A two-dimensional donor in a lens-shaped cavity

Hard parabolas keep an electron to r + z < 1 and r − z < 4, with H = −½∇² − 1/r, in effective atomic units. Enclose E, the lowest level that is even in y, in the continuum (y, z) plane.

Bounds are rounded outwards (lower ones down, upper ones up), as are the least and greatest ratios before they are added. Gaps come from the printed numbers.

The cavity runs from z = −2 to 0.5, so the free atom gives E ≥ −2. The disc of radius 0.5 about the nucleus fits inside, so a local-energy bound in it gives E ≤ 3.908. The disc of radius 2.5 contains the cavity, so a local-energy bound in it gives E ≥ −1.997.

With ξ = r + z, η = r − z and ψ = f(ξ)g(η), r(H − ε)ψ/ψ = α(ξ) + β(η) − 1, where
  αf = −ξf″ − ½f′ − ½εξf,
  βg = −ηg″ − ½g′ − ½εηg.
For positive f and g that vanish at the wall, min α + min β ≥ 1 proves E ≥ ε, and max α + max β ≤ 1 proves E ≤ ε, since (H − ε)ψ/ψ then has one sign (Barta). Put ξ = t in f and η = 4t in g, with derivatives in t from now on. When a quotient's numerator and denominator are expanded in t^j(1 − t)^(n − j), it is a weighted mean of the ratios of their coefficients.

At ε = −1:
  αf = −t f″ − 0.5f′ + ½t f, and a finite α needs f″(1) = −½f′(1),
  f = (1 − t)(87 − 31t + 9t² − t³) = 87 − 118t + 40t² − 10t³ + t⁴,
  α = (59 − 17.5t − 1.5t² + 4.5t³ − ½t⁴)/(87 − 31t + 9t² − t³),
  with ratios 59/87 ≈ 0.67816, 218.5/317 ≈ 0.68927, 300/438 ≈ 0.68493, 185/272 ≈ 0.68015, 44/64 ≈ 0.68750.
  βg = −0.25t g″ − 0.125g′ + 2t g, and a finite β needs g″(1) = −½g′(1),
  g = (1 − t)(12 − 19t + 16t² − 6t³ + t⁴) = 12 − 31t + 35t² − 22t³ + 7t⁴ − t⁵,
  β = (3.875 + 1.625t − 19.125t² + 26.375t³ − 12t⁴ + 2t⁵)/(12 − 19t + 16t² − 6t³ + t⁴),
  with ratios 3.875/12 ≈ 0.32292, 21/41 ≈ 0.51220, 26.125/60 ≈ 0.43542, 17.5/48 ≈ 0.36458, 9.25/21 ≈ 0.44048, 2.75/4 ≈ 0.68750.
Since 0.6781 + 0.3229 > 1, E ≥ −1.

At ε = −0.7:
  αf = −t f″ − 0.5f′ + 0.35t f,
  f = (1 − t)(11 − 4t + t²) = 11 − 15t + 5t² − t³,
  α = (7.5 − 3.65t − 1.4t² + 0.35t³)/(11 − 4t + t²),
  with ratios 7.5/11 ≈ 0.6818, 18.85/29 ≈ 0.6500, 13.8/26 ≈ 0.5308, 2.8/8 ≈ 0.3500.
  βg = −0.25t g″ − 0.125g′ + 1.4t g,
  g = (1 − t)(21 − 32t + 32t² − 19t³ + 7t⁴ − t⁵) = 21 − 53t + 64t² − 51t³ + 26t⁴ − 8t⁵ + t⁶,
  β = (6.625 − 11.975t + 9.45t² + 8.05t³ − 18.35t⁴ + 9.8t⁵ − 1.4t⁶)/(21 − 32t + 32t² − 19t³ + 7t⁴ − t⁵),
  with ratios 6.625/21 ≈ 0.3155, 27.775/94 ≈ 0.2955, 48.95/187 ≈ 0.2618, 58.6/209 ≈ 0.2804, 42.125/137 ≈ 0.3075, 14.925/50 ≈ 0.2985, 2.2/8 ≈ 0.2750.
Since 0.682 + 0.316 < 1, E ≤ −0.7.

Polynomials fitted to flatten α and β do better, and are checked exactly. Numerical solutions guide the fits and each ε. The ranges are taken at ε ≈ E, and gaps are relative to the free level's binding 2. Degrees 2, 3 and 4 gave no enclosure.
degree | range of α | range of β | lower | upper | relative gap | seconds
6 | 3.9e-6 | 0.0027 | −0.832 | −0.819 | 0.0065 | 0.1
8 | 2.5e-9 | 2.8e-5 | −0.82598 | −0.82585 | 6.5e-5 | 0.2
11 | 1.6e-14 | 9.8e-9 | −0.825911456 | −0.825911413 | 2.2e-8 | 0.2
α and β approach the separation constants 0.6700 and 0.3300 (uncertified).

Varying the limit on r + z:
limit on r + z | lower | upper
0.7 | 0.1121 | 0.1122
0.9 | −0.5651 | −0.5650
1 | −0.8260 | −0.8259
1.4 | −1.4720 | −1.4719